Partition function of an Ising spin glass on the icosahedron

Spins σ = ±1 on sites a to l have H = −ΣJσσ′ over 30 bonds.
J = 1: ab, ai, al, bc, bg, de, dg, dj, dk, ek, el, fl, hi, hj, jk
J = −1: af, ah, bf, bi, cd, cg, ci, cj, ef, eg, fg, hk, hl, ij, kl
Bound ln Z at kT = 2.

Bounds are rounded outwards (lower ones down, upper ones up), and the gaps between them come from the printed numbers.

As a trial state, keep only the tree af, ah, bf, bi, cd, dg, dj, dk, ek, fg, hl. Correlations multiply along it, with t = tanh(1/2) = 0.4621, so the other bonds' J⟨σσ⟩ are: ab via f, t²; ai via fb, −t³; al via h, t²; bc via fgd, −t⁴; bg via f, t²; cg via d, t²; ci via dgfb, −t⁵; cj via d, t²; de via k, t²; ef via kdg, t⁴; eg via kd, −t³; el via kdgfah, t⁷; fl via ah, −t³; hi via afb, t⁴; hj via afgd, −t⁵; hk via afgd, t⁵; ij via bfgd, t⁵; jk via d, t²; kl via dgfah, −t⁶. Gibbs–Bogoliubov adds (7t² − 3t³ + t⁴ − t⁶ + t⁷)/T to 12 ln 2 + 11 ln cosh(1/2), so ln Z ≥ 10.258. Retuning the tree's correlations gives 10.695, with dj moving most, to 0.86.

If a random tree contains each bond with probability ρ, then H is the mean of tree models with couplings J/ρ, and convexity bounds ln Z from above. With the three trees
af, ai, bg, bi, cd, cj, ef, ek, fl, hk, ij
af, bf, bg, cg, de, dg, dk, hi, hj, hl, jk
ab, ah, al, bc, ci, cj, dj, eg, el, fg, kl
equally likely, ln Z ≤ 12 ln 2 + 9 ln cosh(3/2) + 2 ln cosh(3/4) ≤ 16.534. Over all 5,184,000 spanning trees, ρ is the effective resistance: 11/30 on every bond. That gives 16.390.

Any n sites can hold Σρ ≤ n − 1, and within that limit the best ρ evens out |J|/ρ. The densest part is the whole graph, with Σ|J| = 30 for eleven tree bonds. So ln Z ≤ 12 ln 2 + 11 ln cosh(15/11) ≤ 16.390, whatever the signs.

Splitting Z by the relative signs of some spins merges them into one, which feels the sum of their fields. Each line bounds one branch's ln Z with its own best ρ, after any constant ΣJσσ′/T among the merged spins.
a = i: field −c − f − j + l; 1/2 + 11 ln 2 + 10 ln cosh(5/4) ≤ 14.4821
a = −i: field 2b + c − f − 2h + j + l; −1/2 + 11 ln 2 + 10 ln cosh(29/20) ≤ 15.2288
a = i = j: field −2c + d − f + h + k + l; 10 ln 2 + 9 ln cosh(4/3) ≤ 13.2978
a = i = −j: field −d − f − h − k + l; 1 + 10 ln 2 + 9 ln cosh(11/9) ≤ 13.4421
a = −i = j: field 2b + d − f − h + k + l; 10 ln 2 + 9 ln cosh(4/3) ≤ 13.2978
a = −i = −j: field 2b + 2c − d − f − 3h − k + l; −1 + 10 ln 2 + 9 ln cosh(14/9) ≤ 14.0855
a = i = j = l: field −2c + d + e; 1/2 + 9 ln 2 + 6 ln cosh(7/6) + ln cosh(1) + ln cosh(1/2) ≤ 10.689
a = i = j = −l: field −2c + d − e − 2f + 2h + 2k; −1/2 + 9 ln 2 + 8 ln cosh(23/16) ≤ 12.133
a = i = −j = l: field −d + e − 2h − 2k; 3/2 + 9 ln 2 + 4 ln cosh(5/4) + 4 ln cosh(9/8) ≤ 12.410
a = i = −j = −l: field −d − e − 2f; 1/2 + 9 ln 2 + 6 ln cosh(7/6) + ln cosh(1) + ln cosh(1/2) ≤ 10.689
a = −i = j = l: field 2b + d + e − 2h; 1/2 + 9 ln 2 + 8 ln cosh(19/16) ≤ 11.405
a = −i = j = −l: field 2b + d − e − 2f + 2k; −1/2 + 9 ln 2 + 7 ln cosh(10/7) + ln cosh(1/2) ≤ 11.398
a = −i = −j = l: field 2b + 2c − d + e − 4h − 2k; −1/2 + 9 ln 2 + ln cosh(2) + 7 ln cosh(3/2) ≤ 13.052
a = −i = −j = −l: field 2b + 2c − d − e − 2f − 2h; −3/2 + 9 ln 2 + 6 ln cosh(3/2) + 2 ln cosh(5/4) ≤ 11.143
The table sums Z over these branches and those of further splits, giving each its own retuned tree for the lower bound. The spins are picked greedily for the upper bound, in an untimed search. Gaps are relative to ln Z − 12 ln 2, which by enumeration is 3.051.
spins merged | ln Z ≥ | ln Z ≤ | gap | time
ai | 10.594 | 15.617 | 165% | 0.2 s
aij | 10.977 | 14.976 | 131% | 0.2 s
aijl | 11.083 | 14.025 | 96% | 0.4 s
aijlk | 11.192 | 12.964 | 58% | 0.6 s
aijlkg | 11.294 | 12.528 | 40% | 1 s
aijlkge | 11.333 | 11.904 | 19% | 2 s
aijlkgec | 11.364 | 11.430 | 2.2% | 1 s

Of 20 rings of 3 bonds, 12 are frustrated; of 30 rings of 4 bonds, 16 are frustrated. Enumeration gives the levels −16 (×2), −14 (×16), −12 (×52), −10 (×116), … and ln Z = 11.369. Bethe's choice ρ = 1 gives 11.921, which the bounds already show to be too high. At other temperatures, without branching, ln Z is bounded as follows.
T | tree ≥ | exact | reweighted ≤
8 | 8.41 | 8.54 | 8.95
4 | 8.79 | 9.18 | 10.70
1 | 17.29 | 17.70 | 30.75
1/2 | 32.78 | 32.84 | 60.70